Weighted Anderson clusters for a spin-(1, 1, ½, ½) Heisenberg strip with four sites, one square and two pentagons per cell

Each cell n ∈ ℤ has spins aₙ, bₙ, cₙ and dₙ of lengths 1, 1, ½ and ½ (ħ = 1), and

H = Σₙ [aₙ·bₙ + aₙ·aₙ₊₁ + bₙ·bₙ₊₁ + bₙ·cₙ + dₙ·aₙ₊₁ + cₙ·dₙ].

Bound the ground-state energy per cell, e, by sharing each coupling among its copies in a finite cluster, equally and then optimally.

Gaps come from the printed, rounded bounds.

If the translates of K add up to H, then e is at least K's lowest level. All bounds are verified and rounded outwards. On the consecutive sites a₁, b₁, c₁, d₁, a₂, b₂, c₂ (written a₁…c₂), equal shares give

K = (1/2) (a₁·b₁ + a₂·b₂ + b₁·c₁ + b₂·c₂) + a₁·a₂ + b₁·b₂ + d₁·a₂ + c₁·d₁.

The lowest sectors of K begin at −5.7081 for total spin ½ (30 multiplets), −5.118 for 3/2 (42), −3.809 for 5/2 (34) and −1.821 for 7/2 (18). So e ≥ −5.709.

The lowest multiplet has ⟨a₁·b₁⟩ = −1.15 and ⟨a₂·b₂⟩ = −1.00; ⟨b₁·c₁⟩ = 0.16 and ⟨b₂·c₂⟩ = −0.58. To first order, moving part of a positive coupling to a copy with a higher mean raises the level. Optimizing and rounding gives

K = 0.5 a₁·b₁ + 0.5 a₂·b₂ + a₁·a₂ + b₁·b₂ + b₁·c₁ + d₁·a₂ + c₁·d₁.

The lowest sectors of K begin at −5.568 for total spin ½, −5.522 for 3/2, −4.036 for 5/2 and −1.937 for 7/2. So e ≥ −5.568. These shares leave c₂ out altogether. This cluster's −5.560 in the table below uses the shares before rounding.

Matrix-product states of bond dimension χ give e ≤ −4.262 (χ = 2), −4.609 (χ = 4), −4.685 (χ = 8), −4.708 (χ = 16), −4.726 (χ = 32) and −4.730 (χ = 48). For 9 of the 15 clusters tried, picked by their results, the table has the lower bound with equal shares, that level's total spin, and the bound with optimized shares. A gap is the distance to −4.730 as a fraction of |e| ≈ 4.730.

cluster | spins | states | equal shares | total spin | gap | optimized | gap | time
a₁…b₂ | 6 | 324 | −5.568 | 0 | 18% | −5.568 | 18% | 0.01 s
a₁…c₂ | 7 | 648 | −5.709 | ½ | 21% | −5.560 | 18% | 0.05 s
d₁…c₃ | 8 | 1296 | −5.762 | 1 | 22% | −5.548 | 17% | 0.05 s
c₁…c₃ | 9 | 2592 | −5.706 | ½ | 21% | −5.548 | 17% | 0.1 s
d₁…d₃ | 9 | 2592 | −5.706 | ½ | 21% | −5.548 | 17% | 0.1 s
a₁…a₃ | 9 | 3888 | −5.369 | 0 | 14% | −5.198 | 9.9% | 0.2 s
b₁…b₃ | 9 | 3888 | −5.369 | 0 | 14% | −5.198 | 9.9% | 0.2 s
a₁…b₃ | 10 | 11664 | −5.191 | 0 | 9.7% | −5.055 | 6.9% | 0.6 s
b₁…d₃ | 11 | 15552 | −5.424 | 0 | 15% | −5.198 | 9.9% | 1 s

So −5.055 ≤ e ≤ −4.730. The lower bound comes from the row a₁…b₃, whose shares are listed below. The cluster c₁…c₃, which cuts a₁·a₂, b₁·b₂, b₁·c₁ on the left and a₃·a₄, b₃·b₄, c₃·d₃ on the right, leaves an optimized gap of 0.818, which is 1.7 times the 0.468 of a₁…a₃, which cuts a₀·a₁, b₀·b₁, d₀·a₁ on the left and a₃·b₃, a₃·a₄, b₂·b₃ on the right. On c₁…c₃ optimizing gains 0.158. With the rest kept equal, reweighting aₙ·bₙ alone recovers 2% of the unrounded gain; bₙ·cₙ alone, 2%; dₙ·aₙ₊₁ alone, 3%; cₙ·dₙ alone, 5% (separate gains need not add up).

On a₁…b₃, the rounded shares below, listed from left to right, prove e ≥ −5.055. At the optimum, some state of the lowest level gives all copies of a term one mean. The means are uncertified.

term | copies' means at equal shares | new shares | common mean at the optimum | trial state
aₙ·bₙ | −1.26, −0.91, −1.26 | 0.06, 0.88, 0.06 | −1.154 | −1.133
aₙ·aₙ₊₁ | −1.33, −1.16 | 0.44, 0.56 | −1.230 | −1.093
bₙ·bₙ₊₁ | −1.16, −1.33 | 0.56, 0.44 | −1.230 | −1.093
bₙ·cₙ | −0.86, −0.78 | 0.31, 0.69 | −0.702 | −0.755
dₙ·aₙ₊₁ | −0.78, −0.86 | 0.69, 0.31 | −0.702 | −0.755
cₙ·dₙ | 0.08, 0.08 | 0.5, 0.5 | −0.035 | 0.098

With coupling J on cₙ·dₙ, the cluster a₁…c₂ has these rounded best shares. The upper bounds use χ ≤ 16.

J | equal-share bound | shares of aₙ·bₙ | bₙ·cₙ | e ≥ | e ≤
0.25 | −5.623 | 0.25, 0.75 | 0.5, 0.5 | −5.591 | −4.855
0.5 | −5.584 | 0.25, 0.75 | 0.5, 0.5 | −5.545 | −4.804
1.5 | −6.048 | 0.25, 0.75 | 1, 0 | −5.919 | −4.969
2 | −6.402 | 0.25, 0.75 | 1, 0 | −6.275 | −5.333